Sharing out the kinetic energy in He₂H₆⁹⁺ as a piece of the diamond lattice

Nuclei 1–8, of charges 2, 1, 1, 1, 1, 1, 1, 2, are fixed at (0,0,2), (0,2,0), (1,1,3), (1,3,1), (2,2,2), (2,4,0), (3,3,3) and (4,4,2), in units of 1/√3. An electron in ℝ³, at distances r₁, …, r₈ from them, has H = −½Δ − 2/r₁ − 1/r₂ − … − 1/r₇ − 2/r₈ in atomic units. How well do fragments of fewer than 8 nuclei bound its ground energy E from below?

Bounds are rounded outwards (lower ones down, upper ones up). Gaps, and the percentages of them closed, come from the printed bounds.

The point group Cs makes the sites within {1,8}, {2,6} and {3,7} equivalent. The distances are
site | to 1 | to 2 | to 3 | to 4 | to 5 | to 6 | to 7 | to 8
1 | 0 | 1.63 | 1 | 1.91 | 1.63 | 2.83 | 2.52 | 3.27
2 | 1.63 | 0 | 1.91 | 1 | 1.63 | 1.63 | 2.52 | 2.83
3 | 1 | 1.91 | 0 | 1.63 | 1 | 2.52 | 1.63 | 2.52
4 | 1.91 | 1 | 1.63 | 0 | 1 | 1 | 1.63 | 1.91
5 | 1.63 | 1.63 | 1 | 1 | 0 | 1.63 | 1 | 1.63

If H is an average of Hamiltonians with charges on fewer sites, E is at least the average of their ground energies, since H's ground state is a trial state for each of these fragments. If each fragment's weight is shared among its images under Cs, it's enough to match the total charges 4 on {1,8}, 2 on {2,6}, 2 on {3,7}, 1 on {4} and 1 on {5}. Single atoms do best with charge 10 each and the weights 2/5, 1/5, 1/5, 1/10 and 1/10, which gives E ≥ −50. For more sites, a search with linear programs picks weights, and charges in steps of 0.5. Beyond pairs it skips some sets of sites, favouring the most spread out. Pairs are certified in spheroidal coordinates, larger fragments by Birman–Schwinger.

With nearest-neighbour pairs:
−½Δ − 7/r₁ − 3/r₃ (sites 1 apart) ≥ −27.51, weight 4/7
−½Δ − 7/r₂ − 3/r₄ (sites 1 apart) ≥ −27.51, weight 2/7
−½Δ − 3/r₃ − 7/r₅ (sites 1 apart) ≥ −27.51, weight 2/21
−½Δ − 3/r₄ − 7/r₅ (sites 1 apart) ≥ −27.51, weight 1/21
The charges add up: (4/7)(7) = 4 on {1,8}; (2/7)(7) = 2 on {2,6}; (4/7)(3) + (2/21)(3) = 2 on {3,7}; (2/7)(3) + (1/21)(3) = 1 on {4}; (2/21)(7) + (1/21)(7) = 1 on {5}. So E ≥ −(4/7)(27.51) − (2/7)(27.51) − (2/21)(27.51) − (1/21)(27.51) ≥ −27.51.

With all pairs:
−½Δ − 5/r₁ − 5/r₄ (sites 1.91 apart) ≥ −15.14, weight 1/5
−½Δ − 5/r₁ − 5/r₅ (sites 1.63 apart) ≥ −15.62, weight 1/5
−½Δ − 5/r₁ − 5/r₈ (sites 3.27 apart) ≥ −14.04, weight 1/5
−½Δ − 5/r₂ − 5/r₇ (sites 2.52 apart) ≥ −14.49, weight 2/5
The charges add up: (1/5)(5) + (1/5)(5) + (1/5)(10) = 4 on {1,8}; (2/5)(5) = 2 on {2,6}; (2/5)(5) = 2 on {3,7}; (1/5)(5) = 1 on {4}; (1/5)(5) = 1 on {5}. So E ≥ −(1/5)(15.14) − (1/5)(15.62) − (1/5)(14.04) − (2/5)(14.49) ≥ −14.76.

With triples:
−½Δ − 3.5/r₁ − 3.5/r₄ − 3.5/r₇ (sites 1.91, 2.52, 1.63 apart) ≥ −10.28, weight 4/21
−½Δ − 3.5/r₁ − 3.5/r₄ − 3.5/r₈ (sites 1.91, 3.27, 1.91 apart) ≥ −9.86, weight 2/21
−½Δ − 3.5/r₁ − 3.5/r₅ − 3.5/r₆ (sites 1.63, 2.83, 1.63 apart) ≥ −10.51, weight 4/21
−½Δ − 3.5/r₁ − 3.5/r₅ − 3.5/r₈ (sites 1.63, 3.27, 1.63 apart) ≥ −10.48, weight 2/21
−½Δ − 3/r₁ − 3/r₆ − 3/r₇ (sites 2.83, 2.52, 1.91 apart) ≥ −7.43, weight 1/3
−½Δ − 3.5/r₁ − 3.5/r₆ − 3.5/r₇ ≥ −9.53, weight 2/21
The charges add up: (4/21)(3.5) + (2/21)(7) + (4/21)(3.5) + (2/21)(7) + (1/3)(3) + (2/21)(3.5) = 4 on {1,8}; (4/21)(3.5) + (1/3)(3) + (2/21)(3.5) = 2 on {2,6}; (4/21)(3.5) + (1/3)(3) + (2/21)(3.5) = 2 on {3,7}; (4/21)(3.5) + (2/21)(3.5) = 1 on {4}; (4/21)(3.5) + (2/21)(3.5) = 1 on {5}. So E ≥ −(4/21)(10.28) − (2/21)(9.86) − (4/21)(10.51) − (2/21)(10.48) − (1/3)(7.43) − (2/21)(9.53) ≥ −9.29.

With quadruples:
−½Δ − 2.5/r₁ − 2.5/r₂ − 2.5/r₅ − 2.5/r₈ (sites 1.63, 1.63, 3.27, 1.63, 2.83, 1.63 apart) ≥ −7.96, weight 2/5
−½Δ − 2/r₁ − 2.5/r₃ − 2.5/r₄ − 3/r₈ (sites 1, 1.91, 3.27, 1.63, 2.52, 1.91 apart) ≥ −8.18, weight 2/5
−½Δ − 2.5/r₂ − 2.5/r₃ − 2.5/r₆ − 2.5/r₇ (sites 1.91, 1.63, 2.52, 2.52, 1.63, 1.91 apart) ≥ −7.52, weight 1/5
The charges add up: (2/5)(5) + (2/5)(5) = 4 on {1,8}; (2/5)(2.5) + (1/5)(5) = 2 on {2,6}; (2/5)(2.5) + (1/5)(5) = 2 on {3,7}; (2/5)(2.5) = 1 on {4}; (2/5)(2.5) = 1 on {5}. So E ≥ −(2/5)(7.96) − (2/5)(8.18) − (1/5)(7.52) ≥ −7.96.

All 8 nuclei together, with 9 Sturmian shells each, give −7.084 ≤ E ≤ −7.046 in 1.4 s. Gaps are measured from −7.046.
fragments | site sets tried | lower | gap/(−E) | previous gap closed | added time
atoms | 5 | −50 | 610% | – | –
nearest-neighbour pairs | 4 | −27.51 | 290% | 52% | 0.3 s
all pairs | 16 | −14.76 | 109% | 62% | 0.4 s
triples | 14 | −9.29 | 32% | 71% | 12 s
quadruples | 12 | −7.96 | 13% | 59% | 32 s

By weight, the chosen pairs are 2.37 apart, against 1.78 over all 28 pairs. Searching again without one pair and its equivalents takes −14.76 to −14.81 for {1,8}, −14.81 for {2,7}, −14.77 for {1,4} and −14.76 for {1,5}. The pair bound lets each fragment choose its own state, with these uncertified moments:
state | ⟨−½Δ⟩ | ⟨1/r⟩ at 1,8 | ⟨1/r⟩ at 2,6 | ⟨1/r⟩ at 3,7 | ⟨1/r⟩ at 4 | ⟨1/r⟩ at 5
{1,4}, charges 5, 5 | 12.4 | 2.75 | – | – | 2.75 | –
{1,5}, charges 5, 5 | 12.2 | 2.78 | – | – | – | 2.78
{1,8}, charges 5, 5 | 12.5 | 2.65 | – | – | – | –
{2,7}, charges 5, 5 | 12.5 | – | 2.70 | 2.70 | – | –
all 8 | 1.4 | 0.728 | 0.678 | 0.909 | 1.05 | 1.31
On average they pay 12.4 of kinetic energy for 27.2 of attraction, where the real state pays 1.4 for 8.4.

The nuclei repel by at least 25.72, so the −27.51 from nearest-neighbour pairs, unlike the atoms' bound, puts this geometry above −2, the energy of He⁺ and 7 distant bare nuclei.